Bounds on ground-state correlations in the infinite-U Hubbard model on the two-leg ladder at n = 1/2

Spin-½ electrons move on an infinite one-dimensional lattice with sites A and B in each cell, and the operators c are projected so that no site is doubly occupied. Each cell's bonds, with the far end's cell offset in brackets, are of two types:
  α (legs): A–A(1), B–B(1), with t = 1
  β (rungs): A–B, with t = 0.7
Each site has three bonds.

  H = −Σ_bonds t T_ij,

with T_ij = Σ_σ (c†_iσ c_jσ + h.c.) and n_i = n_i↑ + n_i↓. There are n = 1/2 electrons per site, or 1 per cell, and e is the ground-state energy per site. What can be proved about ⟨S(A0)·S(B0)⟩ and ⟨T(A0,B0)⟩, with S_i the spin at i, and about other local means, in any ground state averaged over the translations and point symmetries of H? Sites are named by position, so B1 is site B of cell 1.

Bounds and proved ranges are rounded outwards (lower ends down, upper ends up), and a tiny safety margin can shift even round values. Percentages and ratios come from the printed numbers.

Averaging also over spin rotations changes none of the means bounded here. The state's expectation values (moments) have the given density, and obey four more kinds of constraint. Minimizing and maximizing a mean over all symmetric moments that do so is a semidefinite program, whose dual certifies the range.

Positivity: ⟨O†O⟩ ≥ 0 for every O on one bond, and for all linear combinations of the following. Operators are taken from windows: those of radius 0 to 4, counted in bonds, around the sites A0 A1 hold 2, 6, 10, 14 and 18 sites. The largest supplies c_i. That of radius 2 supplies S_i; n_i; c†_i c_j; c_i c_j; ñ_i c_j; S_i c_j; S_i S_j; S_i c_l. Here a pair i, j is a bond; l is two bonds from i; ñ_i = n_i − 2/3. Adjoints and all spin components are included. Positivity is also imposed for all O on the sites A0 B0 A1 B1. These involve 760 moments and give e ≥ −0.7717.

Energy: a ground state lies below every trial state. Uncorrelated sites, filled at random, have energy 0. A Fermi sea with one fixed spin direction on each site (a net spin of 0.25 per site) gives e ≤ −0.6760. Matrix-product states of bond dimension 16, 40 and 100 give e ≤ −0.7108, −0.7204 and −0.7227. So the moments' energy is held below −0.7227.

Stationarity: ⟨[H, O]⟩ = 0 for every number-conserving O. A search among O of low degree gave five independent equations with no new moments.

Stability: the state is a ground state of H − μN for some chemical potential μ, so ⟨O†[H − μN, O]⟩ ≥ 0. This is imposed for linear combinations of one-site operators from the window of radius 2. Since μ is unknown, they have to conserve N. For Hermitian O it is the sum rule ⟨[O, [H, O]]⟩ ≥ 0:
  O = n(A0) gives 0.7⟨T(A0,B0)⟩ + 2⟨T(A0,A1)⟩ ≥ 0.

The table has the proved ranges as constraints are added, and then as some are weakened again.
constraints | ⟨S(A0)·S(B0)⟩ | ⟨T(A0,B0)⟩ | seconds
single bonds and energy | −0.376 to 0.126 | −0.793 to 1.000 | <0.1
positivity and energy | −0.210 to 0.068 | 0.147 to 0.710 | 5
+ stationarity | −0.190 to 0.068 | 0.147 to 0.705 | 5
+ stability | −0.190 to 0.068 | 0.147 to 0.705 | 5
all four, with the mean-field ceiling −0.6760 | −0.213 to 0.082 | 0.007 to 0.783 | 5
no energy ceiling | −0.376 to 0.126 | −0.129 to 1.000 | 4
no energy ceiling and no stability | −0.376 to 0.126 | −1.000 to 1.000 | 3
For ⟨S(A0)·S(B0)⟩, stationarity narrows the range by 7.2%. With no ceiling it is 1.9 times as wide. For ⟨T(A0,B0)⟩, stationarity narrows the range hardly at all. With no ceiling it is 2.0 times as wide, and there stability cuts 44% of the range.

With all constraints, the proved ranges are these, beside uncertified values.
mean | bonds apart | proved range | best trial state | mean field
⟨T(A0,B0)⟩ | 1 | 0.147 to 0.705 | 0.456 | 0.228
⟨T(A0,A1)⟩ | 1 | 0.476 to 0.671 | 0.563 | 0.596
⟨T(A0,A2)⟩ | 2 | −0.106 to 0.370 | 0.020 | 0.000
⟨T(A0,B1)⟩ | 2 | −0.003 to 0.393 | 0.272 | 0.000
⟨T(A0,B2)⟩ | 3 | −0.341 to 0.168 | −0.023 | −0.209
⟨S(A0)·S(B0)⟩ | 1 | −0.190 to 0.068 | −0.135 | 0.059
⟨S(A0)·S(A1)⟩ | 1 | −0.103 to 0.043 | −0.002 | 0.040
⟨S(A0)·S(A2)⟩ | 2 | −0.161 to 0.079 | 0.018 | 0.063
⟨S(A0)·S(B1)⟩ | 2 | −0.156 to 0.066 | −0.098 | 0.063
⟨S(A0)·S(B2)⟩ | 3 | −0.218 to 0.200 | −0.019 | 0.060
⟨S(A0)·S(A3)⟩ | 3 | −0.253 to 0.244 | −0.0005 | 0.062
⟨n(A0) n(A1)⟩ | 1 | 0.106 to 0.227 | 0.173 | 0.161
⟨n(A0) n(B0)⟩ | 1 | 0.117 to 0.309 | 0.208 | 0.237
⟨n(A0) n(B1)⟩ | 2 | 0.179 to 0.331 | 0.247 | 0.250
⟨n(A0) n(A2)⟩ | 2 | 0.176 to 0.319 | 0.248 | 0.250
⟨n(A0) n(B2)⟩ | 3 | 0.160 to 0.335 | 0.245 | 0.239

The sign of the spin correlation is left open for ⟨S(A0)·S(B0)⟩, ⟨S(A0)·S(A1)⟩, ⟨S(A0)·S(A2)⟩, ⟨S(A0)·S(B1)⟩, ⟨S(A0)·S(B2)⟩ and ⟨S(A0)·S(A3)⟩. The ranges exclude none of the mean-field values. The energy itself is known to 6.8% of the 0.7227 gained over the uncorrelated sites: −0.7717 ≤ e ≤ −0.7227.